Rydberg blockade on a 20-site patch of the kagome lattice, at detuning Δ = 2

20 atoms sit on a triangular grid of spacing 1 (dots are empty):
 .   1   2   .   .
   .   3   .   4
 5   6   7   8   9
  10   .  11   .
12  13  14  15  16
   .  17   .  18
 .  19  20   .   .
A radius of 2.3 blockades 84 pairs. No such pair may be doubly excited. In units of half the Rabi frequency, H = −Σ σˣᵢ − Δk on the allowed configurations, where k counts excited atoms and Δ = 2. Bound the lowest energy E₀.

Bounds, including those on Hψ/ψ, ⟨k⟩ and the cliques' levels, are rounded outwards (lower ones down, upper ones up). Widths come from the printed bounds.

Keeping the blockade only inside the cliques {1,2,3,6}, {4,7,8,9,11}, {5,10,12}, {13,14,17,19,20}, {15,16,18} enlarges the space, which can only lower the energy. Each clique is then a superatom whose drive grows as √size, with lowest level −(2 + √(4 + 4×5))/2 > −3.45, −(2 + √(4 + 4×4))/2 > −3.237 and −(2 + √(4 + 4×3))/2 = −3, so E₀ ≥ −2×3.45 − 3.237 − 2×3 = −16.137.

Off-diagonal elements are ≤ 0, so E₀ ≥ min Hψ/ψ for any ψ > 0 (Barta). The N(k) configurations with k excitations leave at most F(k) atoms free to be excited. Take ψ = 0.81ᵏ. Then Hψ/ψ (last column) is lowest for an excited set that leaves the most free:
k | N | such a set | its free atoms | F | −k/0.81 − 2k − 0.81F ≥
0 | 1 | {} | {1…20} | 20 | −16.2
1 | 20 | {1} | {4,8…20} | 14 | −14.58
2 | 106 | {1,4} | {10,12…20} | 10 | −14.57
3 | 179 | {1,4,16} | {10,12,13,17,19,20} | 6 | −14.57
4 | 87 | {1,4,10,19} | {15,16,18} | 3 | −15.37
5 | 9 | {1,4,10,15,19} | {} | 0 | −16.18
So this ψ gives E₀ ≥ −16.20. From above, ψ = 1.5ᵏ weights the rows by N×2.25ᵏ ≈ 1, 45, 537, 2039, 2230, 519. The unrounded weights give ⟨k⟩ ≥ 3.491, so E₀ ≤ −(2 + 2/1.5)⟨k⟩ ≤ −11.63.

Now let ψ be any function of k. Barta gives E₀ ≥ −15.14 if every ratio r(k) = ψ(k+1)/ψ(k) has F(k)r(k) ≤ 15.14 − 2k − k/r(k−1). Rounding each down:
  r(0) = 15.14/20 → 0.757
  r(1) = (15.14 − 2 − 1/0.757)/14 → 0.844
  r(2) = (15.14 − 4 − 2/0.844)/10 → 0.877
  r(3) = (15.14 − 6 − 3/0.877)/6 → 0.953
  r(4) = (15.14 − 8 − 4/0.953)/3 → 0.98
and finally 15.14 − 10 − 5/0.98 ≈ 0.038 ≥ 0. This is a tridiagonal eigenproblem with squared off-diagonals (k+1)F(k) = 20, 28, 30, 24, 15. Rayleigh's upper bound replaces F(k) by its mean (k+1)N(k+1)/N(k), giving 20, 2²×106/20 ≈ 21.2, 3²×179/106 ≈ 15.2, 4²×87/179 ≈ 7.78, 5²×9/87 ≈ 2.59.

Or each excited atom brings its own factor:
atoms | neighbours | factor | true occupation ≈
1, 19 | 1: {2,3,5,6,7} | 1.26 | 0.72
2, 20 | 2: {1,3,4,6,7,8} | 0.9 | 0.07
4, 18 | 4: {2,3,7,8,9,11} | 1.13 | 0.48
9, 16 | 9: {4,7,8,11,15,16} | 0.95 | 0.19
5, 12 | 5: {1,3,6,7,10,12,13} | 0.88 | 0.02
3, 17 | 3: {1,2,4…8,10,11} | 0.4 | 0.002
10 | 10: {3,5,6,7,11,12,13,14,17} | 0.96 | 0.75
8, 15 | 8: {2,3,4,6,7,9,11,14,15,16} | 0.68 | 0.09
6, 13 | 6: {1,2,3,5,7,8,10…14} | 0.4 | 0.004
7, 14 | 7: {1…6,8,9,10,11,13,14,15} | 0.27 | 0.001
11 | 11: {3,4,6…10,13…18} | 0.28 | 0.001
Of the 402 configurations, none is worse than the first of these three:
  {2,5,9,14} excited, none free: −8 − 1/0.9 − 1/0.88 − 1/0.95 − 1/0.27 ≥ −15.004
  {1,4,10,15,19} excited, none free: −10 − 2/1.26 − 1/1.13 − 1/0.96 − 1/0.68 ≥ −14.985
  none excited, all free: −2×1.26 − 2×0.9 − 4×0.4 − 2×1.13 − 2×0.88 − 2×0.27 − 2×0.68 − 2×0.95 − 0.96 − 0.28 ≥ −14.980
So E₀ ≥ −15.004, against −16.20 with one factor.

Barta's and Rayleigh's bounds, each optimized separately, with parameters counted after symmetry and widths relative to the 3.041 that driving provably gains below −10:
  ψ(k), from the two tridiagonal eigenvalues (5 parameters): [−15.1304, −11.9051], 106%
  a factor per excited atom (11 parameters): [−14.9770, −12.9347], 67%
  × a function of k (15 parameters): [−14.0436, −12.9441], 36%
  × a factor per free atom (26 parameters): [−13.3144, −13.0255], 9.5%
  × pair factors at distance 2 in the blockade graph (65 parameters, 0.2 s): [−13.0827, −13.0396], 1.4%
  eigenvector (all 402 configurations): [−13.0411, −13.0410]

Eigenvectors also give E₀ ≥ −12.0886 at Δ = 1.75 and −14.0419 at 2.25. By concavity in Δ, the ground state's ⟨k⟩ lies between 4(13.041 − 12.0886) = 3.8096 and 4(14.0419 − 13.041) = 4.0036.